The lowest energy per electron in the attractive Hubbard model on the square lattice

Spin-½ electrons move on an infinite two-dimensional lattice. The bond vectors, in the lattice basis, are (1,0), (0,1). Each site has four bonds.

  H = −Σ_bonds t T_ij + Σ_sites U d_i,

with T_ij = Σ_σ (c†_iσ c_jσ + h.c.), n_i = n_i↑ + n_i↓ and d_i = n_i↑ n_i↓. Here t = 1 and U = −8. What is the least x = x_c for which H + xN ≥ 0 at every electron number N? Then −x_c is the infimum of the energy per electron.

Bounds are rounded outwards (lower ones down, upper ones up), and Lanczos's values of Δ up; a tiny safety margin can shift even round values. Percentages come from the printed bounds.

A lower bound on x_c. A pair of energy Δ shows that x_c ≥ −Δ/2. The one-electron band is ε = −2 cos k₁ − 2 cos k₂. Apply c†_i↑ c†_i↓, summed over the cells R with phase exp(ik·R) at k = (0, 0), to the empty lattice. Lanczos's recursion from this state has the diagonal elements −8, 0, 0, 0, 0 and squared couplings 16, 20, 15.2, 1636/95. Two vectors give Δ = −4 − √(16 + 16) ≤ −9.6568, and further ones −10.0000, −10.0691 and −10.0864.
A larger basis has every configuration, up to translation, that H reaches in a few steps from a pair within one site. With 145 of them, the lowest Δ is about −10.092 at k = (0, 0), −9.537 at (0, π/2), −8.944 at (0, π), −9.556 at (π/3, π/3), −8.507 at (2π/3, 2π/3), −8.485 at (π, π/2) and −8.000 at (π, π). At k = (0, 0) the proved bounds are:
steps | configurations | x_c is at least
1 | 5 | 4.8284
2 | 13 | 4.9999
3 | 25 | 5.0357
4 | 41 | 5.0435
6 | 85 | 5.0457
9 | 181 | 5.0458
Going on to 313 configurations adds nothing at this precision.
One electron at k = (0, 0) has energy at most −4.0000, so x_c ≥ 4, which is no better.

An upper bound. Spread the terms of one cell of H + xN over equivalent places in a cluster operator h. The whole is then a positive sum of symmetric copies of h, so if the empty state is lowest in each, it is an exact ground state. The table has the least x for which this was proved, with each type of term's total shared equally and with the shares optimized. Sites are named by position, so 10 is the site at (1,0).
row | sites | bonds | equal weights | optimized | excess over 5.0458 | seconds
(a) | 00 01 | 1 | 6.473 | 6.473 | 28% | <0.1
(b) | 00 01 10 | 2 | 6.380 | 6.001 | 19% | <0.1
(c) | 00 01 10 11 | 4 | 5.807 | 5.807 | 15% | <0.1
(d) | 00 01 02 11 | 3 | 6.585 | 5.738 | 14% | <0.1
(e) | 00 01 02 10 11 | 5 | 5.981 | 5.621 | 11% | 0.1
(f) | 01 10 11 12 21 | 4 | 6.851 | 5.562 | 10% | <0.1
(g) | 00 01 02 10 11 12 | 7 | 5.743 | 5.522 | 9.4% | 0.2
(h) | 01 02 10 11 12 21 | 6 | 6.228 | 5.480 | 8.6% | 0.3
(i) | 00 01 02 10 11 12 21 | 8 | 5.960 | 5.417 | 7.4% | 1
(j) | 01 02 10 11 12 13 21 22 | 9 | 6.132 | 5.351 | 6.0% | 4

Row (a), with sites numbered from 1 as listed, has bonds 12. At x = 6.48, take
  h = −2 T_12 − 8(d_1 + d_2)/2 + 6.48(n_1 + n_2)/2.
With 1, 2, … electrons the lowest levels are all positive: about 1.24, 0.008, 3.72, 4.96. So x_c ≤ 6.48. The table's 6.473 has a separate certificate, not shown, with less rounded coefficients.

Row (b) has bonds 12 13. At x = 6.01, take
  h = −2(T_12 + T_13)/2 − 6 d_1 − 2(d_2 + d_3)/2 + 4.003 n_1 + 2.007(n_2 + n_3)/2.
The levels are all positive: about 0.44, 0.007, 0.76, 0.89, 3.28, 4.02. So x_c ≤ 6.01. The table's 6.001 has a separate certificate.

Row (g) has bonds 12 14 23 25 36 45 56. At x = 5.53, take
  h = −1.235(T_12 + T_23 + T_45 + T_56)/4 − 0.128(T_14 + T_36)/2 − 0.637 T_25 − 1.798(d_1 + d_3 + d_4 + d_6)/4 − 6.202(d_2 + d_5)/2 + 1.467(n_1 + n_3 + n_4 + n_6)/4 + 4.063(n_2 + n_5)/2.
The levels are all positive: about 0.15, 0.003, 0.23, 0.19, 0.46, 0.41, 0.68, 0.69, 1.38, 1.45, 2.80, 3.06. So x_c ≤ 5.53. The table's 5.522 has a separate certificate.

Row (h) has bonds 12 14 25 34 45 46. At x = 5.48, take
  h = −0.145(T_12 + T_25)/2 − 1.019(T_14 + T_45)/2 − 0.836(T_34 + T_46)/2 − 1.973(d_1 + d_5)/2 + 0.068 d_2 − 1.02(d_3 + d_6)/2 − 5.075 d_4 + 1.421(n_1 + n_5)/2 + 0.022 n_2 + 0.815(n_3 + n_6)/2 + 3.222 n_4.
The levels are all positive: about 0.0006, 0.00005, 0.03, 0.10, 0.28, 0.36, 0.58, 0.68, 0.92, 1.04, 2.71, 2.96. So x_c ≤ 5.48.

Row (j) is best, and equal weights reach only 5.743. Result: 5.0458 ≤ x_c ≤ 5.351. So no larger complex can lie more than 0.3052 per electron below the best of the trial states. The upper bound comes from row (j), by a separate certificate that is not shown.